An organic radical with 15 nuclei, in a field

An electron spin 1/2 has H = 300 Sᶻ + Σ A S·I (model values, MHz) with 3 × ¹H (I = 1/2, A = 60), 2 × ¹H (I = 1/2, A = 4), 6 × ²H (I = 1, A = −20) and 4 × ¹H (I = 1/2, A = −40). Bound the lowest energy E at M = Sᶻ + Σ Iᶻ = −7, 0 and 8.

Bounds are rounded outwards (lower ones down, upper ones up), and the pieces' minima and the coefficients in Hψ/ψ are rounded down. Gains and percentages come from the printed bounds.

A star of bonds has no sign problem, so by Perron–Frobenius each group's total spin K is maximal in the lowest state, K = (3/2, 1, 6, 2). Give each a piece A S·K + βSᶻ − μm, with m = Sᶻ + Kᶻ. These sum to H − μM if Σβ = 300 + 3μ, and then E ≥ μM + the sum of their minima. Their lower Breit–Rabi levels are −A/4 − μm − ½√(A²(K+½)² + 2Aβm + β²), or AK/2 ± β/2 − μm in the stretched states m = ±(K+½). With μ = 0, β = (284, 16, 0, 0) gives E ≥ −194.678 − 10.434 − 60.000 − 40.000 = −305.112 at every M.

Barta's bound is E ≥ min Hψ/ψ for any ψ > 0, with the off-diagonal elements made negative. View a group as 2K qubits with n up, and take ψ = Π zⁿ. To the diagonal energy, flip-flops add −Σ|A|z(2K − n)/2 with the electron up, and −Σ|A|n/(2z) with it down.

M = −7. The basis state Sᶻ = −1/2, Kᶻ = (3/2, 0, −6, −2) gives E ≤ −(300 + 60×3/2 + 20×6 + 40×2)/2 = −295. With μ = −2.4 the minima are:
  A = 60, β = 307.8, at m = 1: −15 + 2.4 − ½√(120² + 36936 + 307.8²) ≥ −203.700
  A = 4, β = 21.6, at m = −3/2 (stretched): 2 − 10.8 − 3.6 ≥ −12.400
  A = −20, β = −25.6, at m = −13/2 (stretched): −60 + 12.8 − 15.6 ≥ −62.800
  A = −40, β = −11, at m = −3/2: 10 − 3.6 − ½√(100² − 1320 + 11²) ≥ −40.507
So E ≥ −203.700 − 12.400 − 62.800 − 40.507 + 16.8 = −302.607. With z = (3.8, 1.9, 0.77, 0.87), Hψ/ψ is at least:
  electron up, Σn = 3: −308.6 + 144n₁ + 5.8n₂ − 2.3n₃ − 2.6n₄, least at (0, 0, 0, 3): −316.4
  electron down, Σn = 4: −203 − 37.895n₁ − 3.053n₂ − 2.988n₃ − 2.989n₄, least at (3, 1, 0, 0): −319.738
So E ≥ −319.738 by Barta. Diagonalizing 49 states certifies [−300.4254, −300.4253], with ⟨Kᶻ⟩ ≈ (1.47, −0.001, −5.99, −1.99).

M = 0. The basis state Sᶻ = −1/2, Kᶻ = (3/2, 1, 0, −2) gives E ≤ −(300 + 60×3/2 + 4×1 + 40×2)/2 = −237. With μ = 7.4 the minima are:
  A = 60, β = 93.2, at m = 1: −15 − 7.4 − ½√(120² + 11184 + 93.2²) ≥ −114.962
  A = 4, β = 6, at m = 1/2: −1 − 3.7 − ½√(6² + 24 + 6²) ≥ −9.599
  A = −20, β = 169, at m = −1/2: 5 + 3.7 − ½√(130² + 3380 + 169²) ≥ −101.800
  A = −40, β = 54, at m = −3/2: 10 + 11.1 − ½√(100² + 6480 + 54²) ≥ −48.535
So E ≥ −114.962 − 9.599 − 101.800 − 48.535 = −274.896. With z = (2.4, 4.8, 2.2, 1.4), Hψ/ψ is at least:
  electron up, Σn = 10: −408.2 + 102n₁ + 11.6n₂ + 12n₃ + 8n₄, least at (0, 2, 4, 4): −305
  electron down, Σn = 11: −203 − 42.5n₁ − 2.417n₂ + 5.454n₃ + 5.714n₄, least at (3, 2, 6, 0): −302.61
So E ≥ −305 by Barta. Diagonalizing 120 states certifies [−257.65, −257.64], with ⟨Kᶻ⟩ ≈ (1.39, 1.00, −0.42, −1.52).

M = 8. The basis state Sᶻ = −1/2, Kᶻ = (3/2, 1, 6, 0) gives E ≤ −(300 + 60×3/2 + 4×1 − 20×6)/2 = −137. With μ = 15.8 the minima are:
  A = 60, β = 42, at m = 1: −15 − 15.8 − ½√(120² + 5040 + 42²) ≥ −103.608
  A = 4, β = 11.4, at m = 1/2: −1 − 7.9 − ½√(6² + 45.6 + 11.4²) ≥ −16.173
  A = −20, β = 178, at m = 11/2: 5 − 86.9 − ½√(130² − 39160 + 178²) ≥ −130.439
  A = −40, β = 116, at m = 1/2: 10 − 7.9 − ½√(100² − 4640 + 116²) ≥ −66.486
So E ≥ −103.608 − 16.173 − 130.439 − 66.486 + 126.4 = −190.306. With z = (2.25, 47.7, 10.7, 5.87), Hψ/ψ is at least:
  electron up, Σn = 18: −1943.9 + 97.5n₁ + 97.4n₂ + 97n₃ + 97.4n₄, least at (0, 2, 12, 4): −195.5
  electron down, Σn = 19: −203 − 43.334n₁ − 2.042n₂ + 9.065n₃ + 16.592n₄, least at (3, 2, 12, 2): −195.122
So E ≥ −195.5 by Barta. Diagonalizing 29 states certifies [−165.905, −165.904], with ⟨Kᶻ⟩ ≈ (1.35, 1.00, 5.48, 0.55).

Each bound's distance from the upper end of E's enclosure, relative to that end's gain below the basis state. The last two bounds optimize a log ψ that is quadratic in the n's:
M | gain | pieces | Barta | quadratic, lower | quadratic, upper
−7 | 5.4253 | 40% | 356% | −300.95 (9.7%) | −300.4244 (0.017%)
0 | 20.64 | 84% | 229% | −262.61 (24%) | −257.51 (0.63%)
8 | 28.904 | 84% | 102% | −168.13 (7.7%) | −165.825 (0.27%)